Temple and Schur bounds for Fe₂Cu₂ as a cubane

Sites 1, 4 are Fe³⁺ (s = 5/2); sites 2, 3 are Cu²⁺ (s = 1/2). H = Σ J Sᵢ·Sⱼ over 6 bonds (model values, cm⁻¹):
J = 60 on 2–4, 3–4
J = 45 on 1–3
J = 40 on 1–2
J = 20 on 1–4
J = −20 on 2–3
Bound E(S), the lowest energy of total spin S, and find the ground state's spin.

Bounds are rounded outwards (lower ones down, upper ones up), and the squared elements w and the terms of Schur's sum are rounded up. Errors and differences come from the printed numbers.

With S(…) summing spins, H is H₀ = 20 S₁·S₄ − 20 S₂·S₃ + 45 S(1,4)·S(2,3) plus V = −5 S₁·S₂ + 15 S₂·S₄ + 15 S₃·S₄. If S(1,4) and S(2,3) have spins a and b, H₀ has Kambe's levels ε = −12.5 a(a+1) − 32.5 b(b+1) + 22.5 S(S+1) − 160. Piece by piece,
  15 S₄·S(2,3) ≥ −15×1×(5/2 + 1) = −52.5
  −5 S₁·S₂ ≥ −5×(5/2)×(1/2) = −6.25
So V ≥ −52.5 − 6.25 = −58.75.

By Weyl, a sector's nth level is at least its nth ε − 58.75; ρ is this bound for n = 2. Its first Kambe state has ⟨H⟩ = η ≥ E, where each bond of V adds J × projection factors × the dot product of the groups it joins. V's squared elements w to other states follow from 6j symbols, and only nonzero ones are listed. Temple gives E ≥ η − Σw/(ρ − η) if η < ρ. The Schur complement gives E ≥ L if L < ρ and Σ w/(ε − 58.75 − L) ≤ η − L.

S = 1, 4 multiplets: (a, b) = (2, 1) at ε = −255, (1, 1) at −205, (0, 1) at −180, (1, 0) at −140.
  η = −255 − 5×(1/2)×(1/2)×(−3) + 15×(1/2)×(1/2)×(−3) + 15×(1/2)×(1/2)×(−3) = −273.75, and ρ = −263.75.
  To (1, 1) at −205: w = (−5 − 15 − 15)²×2/3 < 816.7
  To (1, 0) at −140: w = (−5 − 15 + 15)²×4/3 < 33.34
  Temple: E ≥ −273.75 − 850.04/10 ≥ −358.8, worse than Weyl's −313.75.
  Schur: L = −298 works, as 816.7/34.25 + 33.34/99.25 ≤ 23.85 + 0.34 = 24.19 ≤ 24.25.

S = 2, 4 multiplets: (a, b) = (3, 1) at ε = −240, (2, 1) at −165, (1, 1) at −115, (2, 0) at −100.
  η = −240 − 5×(1/2)×(1/2)×(−4) + 15×(1/2)×(1/2)×(−4) + 15×(1/2)×(1/2)×(−4) = −265, and ρ = −223.75.
  To (2, 1) at −165: w = (−5 − 15 − 15)²×27/40 < 826.9
  To (2, 0) at −100: w = (−5 − 15 + 15)²×81/80 < 25.32
  Temple: E ≥ −265 − 852.22/41.25 ≥ −285.7.
  Schur: L = −280 works, as 826.9/56.25 + 25.32/121.25 ≤ 14.71 + 0.21 = 14.92 ≤ 15.

S = 0, 2 multiplets: (a, b) = (1, 1) at ε = −250, (0, 0) at −160.
  η = −250 − 5×(1/2)×(1/2)×(−2) + 15×(1/2)×(1/2)×(−2) + 15×(1/2)×(1/2)×(−2) = −262.5, and ρ = −218.75.
  To (0, 0) at −160: w = (−5 − 15 + 15)²×35/16 < 54.69
  Temple: E ≥ −262.5 − 54.69/43.75 ≥ −263.8.
  Schur: L = −263.8 works, as 54.69/45.05 ≤ 1.22 ≤ 1.3.

Diagonalization certifies −287.64 ≤ E(1) ≤ −287.63. Errors from that upper end, relative to η − E ≈ −273.75 + 287.63 = 13.88, with Schur and Ritz keeping the lowest Kambe states exactly:
  Weyl: ≥ −313.75 (188%)
  Temple: ≥ −358.8 (513%)
  1 state: ≥ −298 (75%), ≤ −273.75 (100%)
  2 states: ≥ −291.8 (30%), ≤ −284.8 (20%)
  3 states: ≥ −287.76 (0.94%), ≤ −287.45 (1.3%)
Second-order perturbation theory, −273.75 − 816.7/50 − 33.34/115 ≈ −290.4, is too low by 20% of η − E.

For other spins Weyl gives E(3) ≥ −263.75 from (4, 1), E(4) ≥ −208.75 from (5, 1), E(5) ≥ 16.25 from (5, 1), and no less for the rest. So S = 1 is lowest, by between −280 + 287.63 = 7.63 and −265 + 287.64 = 22.64 cm⁻¹.